A sum of squares for an Ising model with Dzyaloshinskii–Moriya terms on an infinite chain with second-neighbour bonds

Each site has a spin ½ with Pauli matrices X, Y, Z, and a string is a product of these. H is the sum of h over all shifts of the site numbers. Enclose the ground-state energy per site, e₀, for
  h = −2Z₁Z₂ − Z₁Z₃ + X₁Z₂ − Z₁X₂ + X₁Z₃ − Z₁X₃

Bounds are rounded outwards (lower ones down, upper ones up). Unless stated otherwise, percentages come from the rounded numbers as printed.

Giving each term its own lowest eigenvalue, e₀ ≥ −7. The aim is to write the energy as a constant plus squares A†A, whose means cannot be negative. H is unchanged by shifts. Average the ground state over them, and write ≃ between operators that then have equal means. In A†A, two strings with real coefficients leave a cross term only if they commute, and a relative factor i reverses that. Take
  A₁ = 8 − 4X₁Z₂ − 3Z₁X₂ + X₁Z₃ − Z₁X₃ − 8Z₂Z₃ + 9X₂Z₃ + 2iZ₁Y₂X₃ + 4iZ₁Y₂Z₃ − 4iZ₁X₂Y₃ + iX₁Z₂Y₃
    A₁†A₁ = 273 − 80X₁Z₂ − 112Z₁X₂ + 80X₁Z₃ − 88Z₁X₃ − 128Z₂Z₃ + 136X₂Z₃ + 24Y₁Y₂ + 6X₂X₃ − 54Z₁Z₃ + 46Z₂X₃ − 2Y₁Y₃ + 18X₁X₂ − 8Y₂Y₃ − 16X₁X₃ − 72Z₁Z₂ ≃ 273 + 56X₁Z₂ − 66Z₁X₂ + 80X₁Z₃ − 88Z₁X₃ − 200Z₁Z₂ + 16Y₁Y₂ + 24X₁X₂ − 54Z₁Z₃ − 2Y₁Y₃ − 16X₁X₃
  A₂ = 9Z₁ − 8X₂ − 8Z₃ − 3iZ₁Y₂ + 4iY₁Z₃ − 2iY₂Z₃ + 4iZ₁Y₃ + 3iX₂Y₃
    A₂†A₂ = 263 − 120Z₁X₂ − 132Z₁Z₃ + 72X₁Z₃ + 128X₂Z₃ − 48Z₁Z₂ − 32Z₂Z₃ − 64Z₁X₃ − 48X₂X₃ − 24Y₂Y₃ − 16Y₁Y₂ + 32X₁X₃ + 12Z₂X₃ ≃ 263 − 108Z₁X₂ − 132Z₁Z₃ + 72X₁Z₃ + 128X₁Z₂ − 80Z₁Z₂ − 64Z₁X₃ − 48X₁X₂ − 40Y₁Y₂ + 32X₁X₃
Let W = 2A₁†A₁ + A₂†A₂, and compare it with the energy term by term:
operator | coefficient in W | in 240h
Z₁Z₂ | 2·(−200) − 80 = −480 | −480
Z₁Z₃ | 2·(−54) − 132 = −240 | −240
X₁Z₂ | 2·56 + 128 = 240 | 240
Z₁X₂ | 2·(−66) − 108 = −240 | −240
X₁Z₃ | 2·80 + 72 = 232 | 240
Z₁X₃ | 2·(−88) − 64 = −240 | −240
Y₁Y₂ | 2·16 − 40 = −8 | 0
X₁X₂ | 2·24 − 48 = 0 | 0
Y₁Y₃ | 2·(−2) = −4 | 0
X₁X₃ | 2·(−16) + 32 = 0 | 0
1 | 2·273 + 263 = 809 | 0
So 240h ≃ W − 809 + 8X₁Z₃ + 8Y₁Y₂ + 4Y₁Y₃. As ⟨W⟩ ≥ 0 and no string's mean exceeds 1 in size, e₀ ≥ (−809 − 8 − 8 − 4)/240 = −829/240 ≥ −3.4542.

For an upper bound, take the uniform mixture with Z₁Z₂ = Z₂Z₃ = 1, repeated every two sites. Only products of the fixed strings have nonzero means, so ⟨Z₁Z₃⟩ = ⟨Z₂Z₄⟩ = 1, ⟨X₁Z₂⟩ = ⟨Z₁X₂⟩ = ⟨X₁Z₃⟩ = ⟨Z₁X₃⟩ = ⟨X₂Z₃⟩ = ⟨Z₂X₃⟩ = ⟨X₂Z₄⟩ = ⟨Z₂X₄⟩ = 0. The terms of h and of its shift by 1 give e₀ ≤ [−2 − 1 − 2 − 1]/2 = −3.

Hence −3.4542 ≤ e₀ ≤ −3, a gap of 15% of the trial energy's depth below the spectrum's mean (at 0). A ring of 12 sites gives −3.084 (uncertified). Of the unrounded lower bound's slack in that ring, in shares rounded to add up, the squares in turn hold 48%, 36%, and the leftover terms 16%.